A wire network of seven cells at flux 1/8 per square

· 1 1 · ·
· 2 3 4 5
2 2 2 6 7
2 · · · ·

Equal digits mark the unit squares of one cell, and thin wires follow the cells' outlines. With f = 1/8 flux quanta per square, bound the lowest eigenvalue λ of (−i d/ds − a)², where a is the vector potential along a wire and junctions are Kirchhoff. In a superconductor, λ sets the Little–Parks shift of Tc.

Bounds are rounded outwards (lower ones down, upper ones up). Percentages come from the printed bounds.

From the picture's lower left corner, the junctions are at A(1, 3), B(2, 3), C(3, 3), D(4, 3), E(3, 2), F(4, 2), G(5, 2), H(3, 1), I(4, 1). A ring of length P whose flux is δ from an integer costs at least (2πδ/P)². Share out each wire's kinetic energy among rings:

cells enclosed | wires | P | flux | level | share | share×level ≥
1 | AB AC BC | 6 | 1/4 | π²/144 | 1/2 | 0.0342
2 | AB AH BE EH | 12 | 5/8 | π²/256 | 1/2 | 0.0192
3 | BC BE CE | 4 | 1/8 | π²/256 | 1/2 | 0.0192
4 | CD CE DF EF | 4 | 1/8 | π²/256 | 1/2 | 0.0192
5 | DF DG FG | 4 | 1/8 | π²/256 | 1/2 | 0.0192
6 | EF EH FI HI | 4 | 1/8 | π²/256 | 1/2 | 0.0192
7 | FG FI GI | 4 | 1/8 | π²/256 | 1/2 | 0.0192
1, 2, 3, 4, 5, 6, 7 | AC AH CD DG GI HI | 18 | 3/2 | π²/324 | 1/2 | 0.0152

No wire's shares may exceed 1 in all, and each wire collects share×level from every ring through it. The phase θ is for later.

wire | cells beside it | ℓ | θ = 2πf∫x dy | share used | cost per probability
AB | 1, 2 | 1 | 0 | 1 | 0.0342 + 0.0192 = 0.0534
AC | 1 | 4 | −π/2 | 1 | 0.0342 + 0.0152 = 0.0494
AH | 2 | 8 | 0 | 1 | 0.0192 + 0.0152 = 0.0344
BC | 1, 3 | 1 | 0 | 1 | 0.0342 + 0.0192 = 0.0534
BE | 2, 3 | 2 | −π/2 | 1 | 0.0192 + 0.0192 = 0.0384
CD | 4 | 1 | 0 | 1 | 0.0192 + 0.0152 = 0.0344
CE | 3, 4 | 1 | −3π/4 | 1 | 0.0192 + 0.0192 = 0.0384
DF | 4, 5 | 1 | −π | 1 | 0.0192 + 0.0192 = 0.0384
DG | 5 | 2 | −5π/4 | 1 | 0.0192 + 0.0152 = 0.0344
EF | 4, 6 | 1 | 0 | 1 | 0.0192 + 0.0192 = 0.0384
EH | 2, 6 | 1 | −3π/4 | 1 | 0.0192 + 0.0192 = 0.0384
FG | 5, 7 | 1 | 0 | 1 | 0.0192 + 0.0192 = 0.0384
FI | 6, 7 | 1 | −π | 1 | 0.0192 + 0.0192 = 0.0384
GI | 7 | 2 | −5π/4 | 1 | 0.0192 + 0.0152 = 0.0344
HI | 6 | 1 | 0 | 1 | 0.0192 + 0.0152 = 0.0344

The cheapest wire bounds the whole, so λ ≥ 0.0344, set by AH, CD, DG, GI and HI. From above, London's trial state has constant modulus. If its phase winds (0, 1, 0, 0, 0, 0, 0) times around the cells, its loop currents 2πj obey Kirchhoff's equations, with lengths as resistances and winding − flux as the source:

6j₁ − j₂ − j₃ = −1/4
−j₁ + 12j₂ − 2j₃ − j₆ = 1 − 5/8
−j₁ − 2j₂ + 4j₃ − j₄ = −1/8
−j₃ + 4j₄ − j₅ − j₆ = −1/8
−j₄ + 4j₅ − j₇ = −1/8
−j₂ − j₄ + 4j₆ − j₇ = −1/8
−j₅ − j₆ + 4j₇ = −1/8

Thus j ≈ (−0.04908, 0.01239, −0.05684, −0.07805, −0.06672, −0.06362, −0.06384), and Σj×(right side) ≈ 0.05805. Times 4π², over the total length 28, this gives λ ≤ 0.08185. The windings (0, 0, 0, 0, 0, 0, 0) give the next-lowest value, 0.1864.

Solving on each wire gives an exact count. The levels below k² number Σ⌊kℓ/π⌋ plus the negative pivots of the Hermitian matrix with diagonal Σ cot kℓ and off-diagonals −Σexp(iθ)/sin kℓ.

Here every kℓ is below π, so only the pivots count.

k | pivots, A to I | count
0.2533 | 4.00, 5.54, 8.74, 7.71, 9.20, 11.0, 4.75, 4.03, 0.0078 | 0
0.2534 | 3.99, 5.54, 8.74, 7.70, 9.20, 11.0, 4.75, 4.03, −0.0031 | 1

The count gives 0.064160 ≤ λ ≤ 0.064212. The rings reach 54% of that upper bound, and London's exceeds it by 27%.

The three methods at this and other fields:

flux f | rings' bound, best shares | λ | London's bound | windings
1/16 | 0.0255 | 0.0428 to 0.0429 | 0.0466 | (0, 0, 0, 0, 0, 0, 0)
1/8 | 0.0358 | 0.064160 to 0.064212 | 0.0819 | (0, 1, 0, 0, 0, 0, 0)
3/16 | 0.0503 | 0.0826 to 0.0827 | 0.193 | (0, 1, 0, 0, 0, 0, 0)
1/4 | 0.0594 | 0.0911 to 0.0912 | 0.300 | (1, 1, 0, 1, 0, 0, 0)
3/8 | 0.0299 | 0.0811 to 0.0812 | 0.308 | (1, 2, 0, 1, 0, 0, 1)
1/2 | 0.0579 | 0.0803 to 0.0804 | 0.308 | (1, 2, 1, 0, 1, 1, 0)